Twelve impenetrable particles of unequal masses

Point particles of masses 4, 1, 6, 1, 3, 4, 1, 2, 1, 4, 4 and 4 keep that order in a hard box of length 1. H = −Σ(1/mᵢ)∂ᵢ², and ψ vanishes at every contact, so this is a billiard in a 12-simplex. Bound its ground energy E, in units of π².

Bounds are rounded outwards (lower ones down, upper ones up). Percentages come from the printed bounds.

Equal masses m are free fermions with E = 650/m, and adding mass lowers E, so 325/3 ≤ E ≤ 650.

Let s₀, …, s₁₂ be the gaps. Their product φ is positive, and its local energy Hφ/φ, whose minimum is a lower bound (Barta), is 1/(2s₀s₁) + 2/(s₁s₂) + 1/(3s₂s₃) + 2/(s₃s₄) + 2/(3s₄s₅) + 1/(2s₅s₆) + 2/(s₆s₇) + 1/(s₇s₈) + 2/(s₈s₉) + 1/(2s₉s₁₀) + 1/(2s₁₀s₁₁) + 1/(2s₁₁s₁₂). Apply AM–GM with the weights (4, 8, 2, 8, 4, 3, 8, 4, 8, 3, 4, 5)/61. The resulting monomial is least at s = (4, 12, 10, 10, 12, 7, 11, 12, 12, 11, 7, 9, 5)/122, so π²E ≥ 8×61³/(4⁴·5⁵·7¹⁴·8³⁶·9⁹·10²⁰·11²²·12⁶⁰·16⁸·20⁵)^(1/61), or E ≥ 186.5.

Dropping the kinetic energy of every (k + 1)-th particle turns it into a wall that may stand anywhere. A block between walls costs e/length², and by Hölder the blocks together cost at least (Σ∛e)³. Unequal blocks are triangles and tetrahedra, certified by finite elements. Their e and all cube roots are rounded down.

k | frozen particles | blocks' masses and e | cost
1 | 1, 3, 5, 7, 9, 11 | (1) 1; (1) 1; (4) 1/4; (2) 1/2; (4) 1/4; (4) 1/4 | (1 + 1 + 0.629 + 0.793 + 0.629 + 0.629)³ ≥ 102.5
1 | 2, 4, 6, 8, 10, 12 | (4) 1/4; (6) 1/6; (3) 1/3; (1) 1; (1) 1; (4) 1/4 | (0.629 + 0.550 + 0.693 + 1 + 1 + 0.629)³ ≥ 91.18
2 | 1, 4, 7, 10 | (1, 6) 2.475; (3, 4) 1.450; (2, 1) 3.643; (4, 4) 5/4 | (1.352 + 1.131 + 1.538 + 1.077)³ ≥ 132.4
2 | 2, 5, 8, 11 | (4) 1/4; (6, 1) 2.475; (4, 1) 2.812; (1, 4) 2.812; (4) 1/4 | (0.629 + 1.352 + 1.411 + 1.411 + 0.629)³ ≥ 160.2
2 | 3, 6, 9, 12 | (4, 1) 2.812; (1, 3) 3.111; (1, 2) 3.643; (4, 4) 5/4 | (1.411 + 1.459 + 1.538 + 1.077)³ ≥ 165.0
3 | 1, 5, 9 | (1, 6, 1) 9.806; (4, 1, 2) 7.369; (4, 4, 4) 7/2 | (2.140 + 1.945 + 1.518)³ ≥ 175.8
3 | 2, 6, 10 | (4) 1/4; (6, 1, 3) 5.925; (1, 2, 1) 11.72; (4, 4) 5/4 | (0.629 + 1.809 + 2.271 + 1.077)³ ≥ 193.7
3 | 3, 7, 11 | (4, 1) 2.812; (1, 3, 4) 6.752; (2, 1, 4) 7.369; (4) 1/4 | (1.411 + 1.890 + 1.945 + 0.629)³ ≥ 202.7
3 | 4, 8, 12 | (4, 1, 6) 5.466; (3, 4, 1) 6.896; (1, 4, 4) 6.327 | (1.761 + 1.903 + 1.849)³ ≥ 167.5

Each particle moves in k of its k + 1 rows, so E ≥ 102.5 + 91.18 ≥ 193.6, E ≥ (132.4 + 160.2 + 165.0)/2 ≥ 228.8 and E ≥ (175.8 + 193.7 + 202.7 + 167.5)/3 ≥ 246.5. From above, try Πsᵃ, with a power a for each gap.

gap | adjacent Σ1/m | a | Σ(1/m)/(2a − 1) | mean s
s₀ | 1/4 | 1 | 1/4 | 3/52.5 = 0.057
s₁ | 1/4 + 1 = 5/4 | 7/4 | 1/2 | 4.5/52.5 = 0.086
s₂ | 1 + 1/6 = 7/6 | 7/4 | 7/15 | 4.5/52.5 = 0.086
s₃ | 1/6 + 1 = 7/6 | 7/4 | 7/15 | 4.5/52.5 = 0.086
s₄ | 1 + 1/3 = 4/3 | 7/4 | 8/15 | 4.5/52.5 = 0.086
s₅ | 1/3 + 1/4 = 7/12 | 5/4 | 7/18 | 3.5/52.5 = 0.067
s₆ | 1/4 + 1 = 5/4 | 7/4 | 1/2 | 4.5/52.5 = 0.086
s₇ | 1 + 1/2 = 3/2 | 7/4 | 3/5 | 4.5/52.5 = 0.086
s₈ | 1/2 + 1 = 3/2 | 7/4 | 3/5 | 4.5/52.5 = 0.086
s₉ | 1 + 1/4 = 5/4 | 7/4 | 1/2 | 4.5/52.5 = 0.086
s₁₀ | 1/4 + 1/4 = 1/2 | 5/4 | 1/3 | 3.5/52.5 = 0.067
s₁₁ | 1/4 + 1/4 = 1/2 | 5/4 | 1/3 | 3.5/52.5 = 0.067
s₁₂ | 1/4 | 1 | 1/4 | 3/52.5 = 0.057

With Σ(2a + 1) = 52.5 and the fourth column's sum, Dirichlet's integral gives π²E ≤ 51.5×50.5×(103/18)/4. A polynomial factor improves on it:

degree | terms | E ≤ | excess over 246.5 | time
0 | 1 | 377.0 | 53% | 6 ms
1 | 13 | 373.5 | 52% | 6 ms
2 | 91 | 343.7 | 39% | 20 ms
3 | 455 | 334.4 | 36% | 0.4 s

So 246.5 ≤ E ≤ 334.4, where the lower bound is that of k = 3. The last trial state has the mean gaps (0.052, 0.086, 0.084, 0.084, 0.088, 0.068, 0.087, 0.092, 0.092, 0.087, 0.064, 0.064, 0.052).